From D towards DQG, one inequality at a time: the H₅⁻ zigzag at 2.5 Å, (6e, 5o)

The 5 protons lie in order along a strip of equilateral triangles with the side 2.5 Å. H is the Coulomb Hamiltonian of 6 electrons in the 5 natural orbitals of a ¹A₁ CASSCF/cc-pVDZ solution. This finite model is defined by its integrals in double precision, and its lower bounds say nothing about the continuum.

Orbitals (C2v labels; main atomic weights):
1 (a₁): σ; H3 1s 50%, H2/H4 1s 29%
2 (b₂): σ; H1/H5 1s 71%, H2/H4 1s 26%
3 (a₁): mixed; H2/H4 1s 62%, H1/H5 1s 30%
4 (b₂): σ*; H2/H4 1s 72%, H1/H5 1s 27%
5 (a₁): σ*; H1/H5 1s 50%, H3 1s 40%

The determinant Φ with occupations |22200⟩ lies at −2.2362 hartree. E is H's lowest singlet eigenvalue, in millihartree (mEh) from there, and −E will be called the correlation energy. Starting from the D lower bound, how much does each short violated inequality of type Q or G buy?

Energy bounds are rounded outwards (lower ones down, upper ones up). The gaps and percentages that follow come from the printed numbers.

⟨H⟩ is linear in the one- and two-electron density matrices (the moments), so its minimum under conditions that every state obeys is a lower bound, here certified in interval arithmetic. The minimizing moments are called the optimum. With annihilators a, occupations n = a†a and their total N, ⟨B†B⟩ ≥ 0 for any linear combination B of monomials aa (D), a†a† (Q) or a†a (G). The moments are spin-invariant, and obey the sum rules ⟨X(N − 6)⟩ = ⟨XS_z⟩ = 0 for X = 1 or a†a.

Full CI (28 ¹A₁ functions) gives a state Ψ with the leading weights |22200⟩ 0.489, |21111⟩ 0.173, |22020⟩ 0.131, |20022⟩ 0.046, |20202⟩ 0.042, |12102⟩ 0.030 and occupations 1.884, 1.607, 1.374, 0.629, 0.506. With such a weight, Φ may lie well above the Hartree–Fock determinant, which would make relative gaps look smaller. Ψ proves E ≤ −243.76 and is numerically exact, so a lower bound's gap to that is its own slack. D gives E ≥ −1376.9, a gap of 465% of the correlation energy, and DQG gives E ≥ −262.66 (7.8%, in 0.02 s). Each step below finds a few monomials that expose a violation in the last optimum, imposes the condition on all their combinations (a small block of its matrix), and minimizes again. Progress is given as a share of the way from D to DQG. Moments are uncertified, and those of the D optimum include the occupations 1.752, 2.776, 0.217, 0.224, 1.032.

Step 1. The optimum violates G on orbitals 1, 2 [σ] and 5 [σ*]. Take B₁ = a†₁↑a₂↑ and B₂ = a†₂↓a₅↓.
rounded mean of | Ψ | D
B₁†B₁ = (1−n₁↑)n₂↑ = n₂↑ − n₁↑n₂↑ | 0.054 | −0.362
B₂†B₂ = (1−n₂↓)n₅↓ = n₅↓ − n₂↓n₅↓ | 0.130 | −0.505
B₁†B₂ = a†₂↑a₁↑a†₂↓a₅↓ = a†₂↑a†₂↓a₅↓a₁↑ | −0.004 | −1.376
The last column's −0.505 for B₂ is already impossible, and the cross term makes it worse. For B = B₁ + B₂, ⟨B†B⟩ = −0.362 − 0.505 − 2×1.376 = −3.619, against 0.176 in Ψ. Then E ≥ −1298.4, up by 78.5, and 7.0% of the way.

Step 2. The optimum violates G on orbitals 1, 2 [σ], 3 [mixed] and 4 [σ*]. Take B₁ = a†₃↑a₁↑ and B₂ = a†₄↓a₂↓.
rounded mean of | Ψ | after step 1
B₁†B₁ = n₁↑(1−n₃↑) = n₁↑ − n₁↑n₃↑ | 0.305 | −0.112
B₂†B₂ = n₂↓(1−n₄↓) = n₂↓ − n₂↓n₄↓ | 0.608 | −0.224
B₁†B₂ = a†₁↑a₃↑a†₄↓a₂↓ = −a†₁↑a†₄↓a₃↑a₂↓ | −0.002 | 0.854
The last column's −0.224 for B₂ is already impossible, and the cross term makes it worse. For B = B₁ − B₂, ⟨B†B⟩ = −0.112 − 0.224 − 2×0.854 = −2.044, against 0.917 in Ψ. Then E ≥ −1248.1, up by 50.3, and 12% of the way.

Step 3. The optimum violates G on orbitals 2 [σ] and 3 [mixed]. Take B₁ = a†₂↑a₃↓ and B₂ = a†₃↑a₂↓.
rounded mean of | Ψ | after step 2
B₁†B₁ = (1−n₂↑)n₃↓ = n₃↓ − n₂↑n₃↓ | 0.065 | −0.144
B₂†B₂ = n₂↓(1−n₃↑) = n₂↓ − n₂↓n₃↑ | 0.182 | −0.173
B₁†B₂ = a†₃↓a₂↑a†₃↑a₂↓ = −a†₃↑a†₃↓a₂↓a₂↑ | −0.072 | −0.427
The last column's −0.173 for B₂ is already impossible, and the cross term makes it worse. For B = B₁ + B₂, ⟨B†B⟩ = −0.144 − 0.173 − 2×0.427 = −1.171, against 0.103 in Ψ. Then E ≥ −1241.0, up by 7.1, and 12% of the way.

Step 4. The optimum violates G on orbitals 1 [σ] and 3 [mixed]. Take B₁ = a†₁↑a₃↑ and B₂ = a†₃↓a₁↓.
rounded mean of | Ψ | after step 3
B₁†B₁ = (1−n₁↑)n₃↑ = n₃↑ − n₁↑n₃↑ | 0.049 | 0.242
B₂†B₂ = n₁↓(1−n₃↓) = n₁↓ − n₁↓n₃↓ | 0.305 | 0.000
B₁†B₂ = a†₃↑a₁↑a†₃↓a₁↓ = a†₃↑a†₃↓a₁↓a₁↑ | 0.031 | −0.721
In the last column B₂ has a mean square of about zero, which by Cauchy–Schwarz leaves no room for such a cross term. For B = B₁ + B₂, ⟨B†B⟩ = 0.242 + 0.000 − 2×0.721 = −1.200, against 0.416 in Ψ. Then E ≥ −1234.8, up by 6.2, and 13% of the way.

Step 5. The optimum violates G on orbitals 2 [σ], 3 [mixed] and 4, 5 [σ*]. Take B₁ = a†₃↑a₂↓ and B₂ = a†₄↑a₅↓.
rounded mean of | Ψ | after step 4
B₁†B₁ = n₂↓(1−n₃↑) = n₂↓ − n₂↓n₃↑ | 0.182 | 0.105
B₂†B₂ = (1−n₄↑)n₅↓ = n₅↓ − n₄↑n₅↓ | 0.110 | 0.038
B₁†B₂ = a†₂↓a₃↑a†₄↑a₅↓ = a†₂↓a†₄↑a₅↓a₃↑ | −0.029 | −0.563
In the last column the cross term's size exceeds the Cauchy–Schwarz limit √(0.105×0.038) = 0.063. For B = B₁ + B₂, ⟨B†B⟩ = 0.105 + 0.038 − 2×0.563 = −0.983, against 0.234 in Ψ. Then E ≥ −1179.8, up by 55.0, and 18% of the way.

Step 6. The optimum violates G on orbitals 1, 2 [σ]. Take B₁ = a†₁↑a₂↑ and B₂ = a†₂↓a₁↓.
rounded mean of | Ψ | after step 5
B₁†B₁ = (1−n₁↑)n₂↑ = n₂↑ − n₁↑n₂↑ | 0.054 | 0.295
B₂†B₂ = n₁↓(1−n₂↓) = n₁↓ − n₁↓n₂↓ | 0.193 | 0.007
B₁†B₂ = a†₂↑a₁↑a†₂↓a₁↓ = a†₂↑a†₂↓a₁↓a₁↑ | 0.049 | −0.463
In the last column the cross term's size exceeds the Cauchy–Schwarz limit √(0.295×0.007) = 0.045. For B = B₁ + B₂, ⟨B†B⟩ = 0.295 + 0.007 − 2×0.463 = −0.624, against 0.345 in Ψ. Then E ≥ −1174.3, up by 5.5, and 18% of the way.

Step 7. The optimum violates Q on orbitals 2 [σ] and 5 [σ*]. Take B₁ = a†₅↑a†₅↓ and B₂ = a†₂↑a†₂↓.
rounded mean of | Ψ | after step 6
B₁†B₁ = (1−n₅↑)(1−n₅↓) = 1 − n₅↑ − n₅↓ + n₅↑n₅↓ | 0.656 | 0.307
B₂†B₂ = (1−n₂↑)(1−n₂↓) = 1 − n₂↑ − n₂↓ + n₂↑n₂↓ | 0.105 | 0.273
B₁†B₂ = a₅↓a₅↑a†₂↑a†₂↓ = a†₂↑a†₂↓a₅↓a₅↑ | −0.218 | −0.707
In the last column the cross term's size exceeds the Cauchy–Schwarz limit √(0.307×0.273) = 0.290. For B = B₁ + B₂, ⟨B†B⟩ = 0.307 + 0.273 − 2×0.707 = −0.834, against 0.325 in Ψ. Then E ≥ −1162.8, up by 11.5, and 19% of the way.

Step 8. The optimum violates G on orbitals 1, 2 [σ], 3 [mixed] and 4 [σ*]. Take B₁ = a†₄↓a₃↓ and B₂ = a†₂↑a₁↑.
rounded mean of | Ψ | after step 7
B₁†B₁ = n₃↓(1−n₄↓) = n₃↓ − n₃↓n₄↓ | 0.604 | 0.193
B₂†B₂ = n₁↑(1−n₂↑) = n₁↑ − n₁↑n₂↑ | 0.193 | 0.092
B₁†B₂ = a†₃↓a₄↓a†₂↑a₁↑ = a†₂↑a†₃↓a₄↓a₁↑ | −0.003 | 0.539
In the last column the cross term's size exceeds the Cauchy–Schwarz limit √(0.193×0.092) = 0.133. For B = B₁ − B₂, ⟨B†B⟩ = 0.193 + 0.092 − 2×0.539 = −0.793, against 0.803 in Ψ. Then E ≥ −1154.6, up by 8.2, and 20% of the way.

Step 9. The optimum violates G on orbitals 2 [σ] and 4 [σ*]. Take B₁ = a†₄↑a₄↓ and B₂ = a†₂↑a₄↓.
rounded mean of | Ψ | after step 8
B₁†B₁ = (1−n₄↑)n₄↓ = n₄↓ − n₄↑n₄↓ | 0.092 | 0.095
B₂†B₂ = (1−n₂↑)n₄↓ = n₄↓ − n₂↑n₄↓ | 0.099 | −0.086
B₁†B₂ = −n₄↓a†₂↑a₄↑ | −0.007 | −0.286
The last column's −0.086 for B₂ is already impossible, and the cross term makes it worse. For B = B₁ + B₂, ⟨B†B⟩ = 0.095 − 0.086 − 2×0.286 = −0.563, against 0.177 in Ψ. Then E ≥ −1147.5, up by 7.1, and 21% of the way.

Step 10. The optimum violates Q on orbitals 1, 2 [σ] and 5 [σ*]. Take B₁ = a†₁↑a†₂↓ and B₂ = a†₂↓a†₅↑.
rounded mean of | Ψ | after step 9
B₁†B₁ = (1−n₁↑)(1−n₂↓) = 1 − n₁↑ − n₂↓ + n₁↑n₂↓ | 0.004 | −0.075
B₂†B₂ = (1−n₂↓)(1−n₅↑) = 1 − n₂↓ − n₅↑ + n₂↓n₅↑ | 0.055 | −0.112
B₁†B₂ = (1 − n₂↓)a†₅↑a₁↑ | 0.004 | 0.307
The last column's −0.112 for B₂ is already impossible, and the cross term makes it worse. For B = B₁ − B₂, ⟨B†B⟩ = −0.075 − 0.112 − 2×0.307 = −0.801, against 0.051 in Ψ. Then E ≥ −1095.8, up by 51.7, and 25% of the way.

Some later steps, taken in the same way:
step | type | the block's lowest eigenvalue | E ≥ | of the way | gap over −E
15 | G | −0.45 | −1033.5 | 31% | 324%
20 | Q | −0.26 | −976.6 | 36% | 301%
30 | G | −0.24 | −859.3 | 46% | 253%
40 | Q | −0.097 | −822.0 | 50% | 237%

At step 10, withdrawing the block of step 1, 2, 3, 4, 5, 6, 7, 8, 9 or 10 would cost 45.2, 10.1, under 0.1, 24.4, 34.7, 3.5, 1.4, 44.6, 10.4 or 51.7 mEh. After step 40, the whole matrices still have an eigenvalue of −0.60 in Q and −1.5 in G.